A local average in the Blume–Emery–Griffiths model on the honeycomb lattice

The infinite honeycomb lattice has sites A and B in each cell (x,y). The bonds are A–B, A–B(−1,0), A–B(0,−1) and their translates, where a bare letter means cell 0. Each site has a spin σ = +1, 0 or −1. The Boltzmann weight has a factor (4/3)^(−σᵢ²σⱼ² + σᵢσⱼ) for each bond and 4^(σᵢ²) for each site. Bound ⟨σᵢ²⟩ on site B, averaged over the lattice's symmetries, in any periodic Gibbs state.

Bounds are rounded outwards (lower ones down, upper ones up), and the gaps between them come from the printed numbers.

Averaging over lattice symmetries and reversing all spins keeps a state Gibbs. In a Gibbs state any finite set of free sites has Boltzmann probabilities given its boundary (the Dobrushin–Lanford–Ruelle equations), but the boundary's distribution is unknown. So any quantity's average lies between its least and greatest conditional mean, and terms that average to zero by symmetry may be added to it first. The tables give these conditional means, with one boundary state for each distinct row of means, and in each ⟨X⟩ is the wanted average.

Let site 0 = A be free, with the boundary 1 = B, 2 = B(−1,0), 3 = B(0,−1). Take X = σ₀² and Y = (σ₁² + σ₂² + σ₃²)/3. By symmetry ⟨X⟩ = ⟨Y⟩.
boundary | odds +:0:− | X | Y | X − (9/91)(X − Y) | X − (2/33)(X − Y)
+++ | 4096:1024:729 | 0.82493 | 1 | 0.842 | 0.83554
++0 | 256:64:81 | 337/401 | 2/3 | 0.823 | 0.830
++− | 144:64:81 | 225/289 | 1 | 0.8004 | 0.792
+00 | 16:4:9 | 25/29 | 1/3 | 0.810 | 0.830
+0− | 9:4:9 | 9/11 | 2/3 | 0.803 | 0.809
000 | 4:1:4 | 8/9 | 0 | 0.801 | 0.835
X − (9/91)(X − Y) is least at ++−, so ⟨X⟩ ≥ 0.8004. X − (2/33)(X − Y) is greatest at +++, so ⟨X⟩ ≤ 0.8356.

Let sites 0 = B(−1,0) and 1 = A be free, with the boundary 2 = A(−1,0), 3 = A(−1,1), 4 = B, 5 = B(0,−1). Take X = (σ₀² + σ₁²)/2, Y = (σ₂² + σ₃² + σ₄² + σ₅²)/4, V = σ₀σ₁ and W = (σ₀σ₂ + σ₀σ₃ + σ₁σ₄ + σ₁σ₅)/4. By symmetry ⟨X⟩ = ⟨Y⟩ and ⟨V⟩ = ⟨W⟩.
boundary | X | Y | V | W | X − (3/41)(X − Y) + (1/38)(V − W) | X − (7/87)(X − Y) + (7/74)(V − W)
++++ | 0.8201 | 1 | 0.3419 | 0.4919 | 0.829 | 0.8204
+++0 | 0.828 | 3/4 | 0.278 | 0.311 | 0.821 | 0.819
+++− | 0.799 | 1 | 0.177 | 0.211 | 0.813 | 0.812
++00 | 0.8382 | 1/2 | 0.1953 | 0.2101 | 0.813 | 0.810
++0− | 0.818 | 3/4 | 0.093 | 0.224 | 0.810 | 0.800
++−− | 0.8015 | 1 | 0.0071 | 0.3433 | 0.807 | 0.786
+0+0 | 599/715 | 1/2 | 35/143 | 0.142 | 0.816 | 0.820
+0+− | 0.811 | 3/4 | 0.182 | 0.059 | 0.810 | 0.818
+000 | 739/869 | 1/4 | 175/869 | 0.058 | 0.810 | 0.816
+00− | 0.833 | 1/2 | 0.142 | 0.091 | 0.810 | 0.811
+−+− | 0.787 | 1 | 0.172 | 0 | 0.807 | 0.820
+−00 | 275/333 | 1/2 | 7/37 | 0 | 0.80696 | 0.818
0000 | 58/67 | 0 | 14/67 | 0 | 0.808 | 0.816
X − (3/41)(X − Y) + (1/38)(V − W) is least at +−00, so ⟨X⟩ ≥ 0.8069. X − (7/87)(X − Y) + (7/74)(V − W) is greatest at ++++, so ⟨X⟩ ≤ 0.8204.

Using every such identity gives a linear program for the boundary states' probabilities. Each row below adds one set of free sites, which replaces any that it contains. Gaps are relative to |⟨σᵢ²⟩ − 2/3|, the distance from random states, which is 0.147 at the last row's midpoint.
region added | unknowns | ⟨σᵢ²⟩ ≥ | ⟨σᵢ²⟩ ≤ | gap | time
each single site | 6 | 0.800 | 0.836 | 24% | <0.01 s
B(−1,0), A | 17 | 0.807 | 0.821 | 9.5% | <0.01 s
B(0,−1), A(1,−1), A | 70 | 0.8110 | 0.8158 | 3.3% | 0.03 s
A, B, A(1,0), A(0,1) | 76 | 0.8115 | 0.8158 | 2.9% | 0.05 s
B(0,−1), A(1,−1), A, B, A(1,0) | 281 | 0.8122 | 0.8146 | 1.6% | 2 s
B(0,−1), A(1,−1), B(1,−1), A, B, A(1,0) | 128 | 0.8122 | 0.8146 | 1.6% | 0.5 s

In row 3, the range is [0.7978, 0.8438] from one region and its own symmetries alone, [0.8088, 0.8201] with identities between single sites and [0.8109, 0.8158] with those between pairs. The largest shifts, in total variation, that each neighbour alone can cause in a site's distribution sum to as much as 3×7/29 ≈ 0.724, so Dobrushin's criterion proves the Gibbs state unique. With the weight (4/3)^(σᵢσⱼ) changed to w^(σᵢσⱼ), row 3 gives [0.8002, 0.8004] at w = 11/10, [0.8041, 0.8050] at w = 6/5, [0.8299, 0.8621] at w = 5/3 and [0.8667, 0.9559] at w = 5/2.